Exact dimer ground states of a spin-½ chain with two dimers per cell

Each cell n ∈ ℤ has spins aₙ, bₙ, cₙ and dₙ of length ½ (ħ = 1), in that order. With Tₙ = aₙ + bₙ and Uₙ = cₙ + dₙ,

H = D + λV, D = Σₙ [0.5 Tₙ² + Uₙ²], V = Σₙ [cₙ·Tₙ₊₁ + dₙ·Tₙ₊₁ + dₙ·Uₙ₊₁].

Singlets on these dimers have energy 0. Bracket the range −λ₋ ≤ λ ≤ λ₊ in which no state is lower.

Bounds are rounded outwards (lower ones down, upper ones up). Percentages come from the printed bounds.

If C is a spin, or a sum of spins, outside a dimer of total spin T, and has length at most ℓ, then −r T²/2 ≤ C·T ≤ ℓ T²/2, with r = 1 for ℓ = ½ and ℓ + 1 otherwise, the triplet being the worst case. H ≥ 0 as long as each dimer's term in D pays for its terms in λV.

For λ > 0, the terms of V, grouped by dimer, obey (cₙ₋₁ + dₙ₋₁)·Tₙ ≥ −2 Tₙ²/2 and dₙ₋₁·Uₙ ≥ −Uₙ²/2, so λ₊ ≥ 1/2. H is also the sum of the translates of

0.5 T₂² + 0.7 U₁² + 0.3 U₂² + λ[c₁·T₂ + d₁·T₂ + d₁·U₂],

which on c₁…d₂ first turns negative at |λ| = 1.2000 for total spin 0, 1.1896 for 1 and 2.3094 for 2 (and no sooner for any other), so λ₊ ≥ 1.189.

Any state with ⟨λV⟩ < 0 wins once |λ| > ⟨D⟩/|⟨V⟩|. Trial states that gained little or nothing are left out. As a product state that repeats every cell, couple c₁ with a₂ to a singlet, so that ⟨c₁·a₂⟩ = −3/4; likewise d₁ with b₂. Per cell this has ⟨D⟩ = 9/4 and ⟨V⟩ = −3/2, so λ₊ ≤ 3/2. The best state of a finite run, with singlets elsewhere, gives λ₊ ≤ 1.3476 on c₁…b₃ (total spin 0) and 1.3304 on c₁…b₄ (0). Matrix-product states of bond dimension χ give λ₊ ≤ 2.9102/2.2057 ≤ 1.3194 (χ = 8) and 2.9019/2.2080 ≤ 1.3143 (χ = 16). The shares printed above for c₁…d₂ are rounded, so its optimized bound below is higher. Sharing each term among its copies in a cluster, equally or optimally, gives these lower bounds on λ₊:

best cluster tried of each length | equal shares | optimized | short of 1.3143 by | time
c₁…d₂ | 0.9999 | 1.190 | 9.5% | 0.05 s
d₁…b₃ | 0.9999 | 1.1999 | 8.7% | 0.03 s
c₁…b₃ | 1.084 | 1.226 | 6.7% | 0.07 s
d₁…d₃ | 0.862 | 1.281 | 2.5% | 0.09 s
c₁…d₃ | 1.038 | 1.2869 | 2.1% | 0.3 s
d₁…b₄ | 0.9999 | 1.288 | 2.0% | 0.8 s
c₁…b₄ | 1.185 | 1.290 | 1.8% | 5 s

So 1.29 ≤ λ₊ ≤ 1.3143. The lower bound comes from the row c₁…b₄, and the upper from the state with χ = 16, by separate certificates that are not printed.

For λ < 0, the terms of −V, grouped by dimer, obey −(cₙ₋₁ + dₙ₋₁)·Tₙ ≥ −Tₙ²/2 and −dₙ₋₁·Uₙ ≥ −(1/2) Uₙ²/2, so λ₋ ≥ 1. H is also the sum of the translates of

0.5 T₂² + 0.5 U₁² + 0.5 U₂² + λ[c₁·T₂ + d₁·T₂ + d₁·U₂],

which on c₁…d₂ first turns negative at |λ| = 7.5826 for total spin 0, 2.5616 for 1, 2.0000 for 2 and 2.0000 for 3, so λ₋ ≥ 2.

As a product state that repeats every cell, point a₁, b₁, c₁, d₁ up. Per cell this has ⟨D⟩ = 3 and ⟨V⟩ = 3/2, so λ₋ ≤ 2. So λ₋ = 2 exactly.